Quantum Max Cut on a graph with 7 vertices and 12 edges

On 7 qubits, hᵢⱼ = (1 − SWAPᵢⱼ)/2 projects on a singlet. Bound the top eigenvalue λ of Σ hᵢⱼ over the 12 edges 1–2, 1–7, 2–3, 2–5, 2–6, 3–4, 3–7, 4–5, 4–6, 5–6, 5–7, 6–7.

Bounds are rounded outwards (lower ones down, upper ones up). Percentages come from the printed bounds, and the share of λ that the cut achieves is rounded down.

Any state's score bounds λ from below. A maximum cut, {1,3,5,6} | {2,4,7}, misses 5–6, and scores 11/2 as a product state. Singlets on the matching 2–6, 3–4, 5–7 leave 1/4 on the other edges, and score 3 + 9/4 = 5.25.

From above, a star of d edges has Σh ≤ (d+1)/2, so the positive parts of 2⟨h⟩ − 1 form a fractional matching. Its dual, yᵢ + yⱼ ≥ 1 with y = 1/2 on every vertex, gives λ ≤ (12 + 3.5)/2 = 7.75.

Squares of Hermitian operators are nonnegative, and expand by h² = h and {hᵢⱼ, hᵢₖ} = (hᵢⱼ + hᵢₖ − hⱼₖ)/2. Images are under the 4 symmetries generated by (5 6) and (2 7).
  (9 − 4(h₁₂ + h₂₅ + h₂₆) − 3h₂₃)² = 81 − 34(h₁₂ + h₂₅ + h₂₆) − 27h₂₃ − 6(h₁₃ + h₃₅ + h₃₆) − 8(h₁₅ + h₁₆ + h₅₆), weight 24, 2 images
  (5 − 2(h₂₃ + h₃₇) − 3h₃₄)² = 25 − 11(h₂₃ + h₃₇) − 15h₃₄ − 3(h₂₄ + h₄₇) − 2h₂₇, weight 15
  (10 − 6h₃₄ − 5(h₄₅ + h₄₆))² = 100 − 54h₃₄ − 47.5(h₄₅ + h₄₆) − 15(h₃₅ + h₃₆) − 12.5h₅₆, weight 11
  (3 − 2(h₄₅ + h₄₆ + h₅₆))² = 9 − 6(h₄₅ + h₄₆ + h₅₆), weight 49
The weighted sum is ≥ 0, with constant 2×24×81 + 15×25 + 11×100 + 49×9 = 5804. Dropping non-edges, each coefficient of −h should reach 816:
  1–2, 1–7: 24×34 = 816
  2–3, 3–7: 24×27 + 15×11 = 813, short by 3 each
  2–5, 2–6, 5–7, 6–7: 24×34 = 816
  3–4: 15×15 + 11×54 = 819
  4–5, 4–6: 11×47.5 + 49×6 = 816.5
  5–6: 2×24×8 + 11×12.5 + 49×6 = 815.5, short by 0.5
Since h ≤ 1, λ ≤ (5804 + 6.5)/816 < 7.1208.

Diagonalization certifies 6.95251 ≤ λ ≤ 6.95252. Measured from the lower end, the stars are 11% off and these squares 2.4%. At level k of a hierarchy, a semidefinite program finds the best sum of squares of degree-k polynomials in Paulis or swaps:
  Pauli level 1 (12 moments): λ ≤ 10.5001, 51% off
  swap level 1 (53 moments): λ ≤ 6.95287, 0.0052% off
  Pauli level 2 (53 moments): λ ≤ 6.95253, <0.001% off
  swap level 2 (89 moments, 0.4 s): λ ≤ 6.95252, <0.001% off

Total spin 7/2 scores 0. For each lower total spin S, the top eigenvalue, and its bound from swap level 1 with ⟨hS²⟩ = S(S+1)⟨h⟩ imposed:
  S = 5/2, irrep [6,1], dimension 7 − 1 = 6: x/2 ≈ 3.301, where x³ − 12x² + 42x − 42 = 0; bound 3.301
  S = 3/2, irrep [5,2], dimension 21 − 7 = 14: x/2 ≈ 5.610, where x⁴ − 32x³ + 372x² − 1852x + 3300 = 0; bound 5.612
  S = 1/2, irrep [4,3], dimension 35 − 21 = 14: x/2 ≈ 6.953, where x³ − 32x² + 330x − 1090 = 0; bound 6.953
Only S = 1/2 has a bound reaching λ.

By the printed squares alone, the cut achieves 5.5/7.1208 ≥ 77.2% of λ.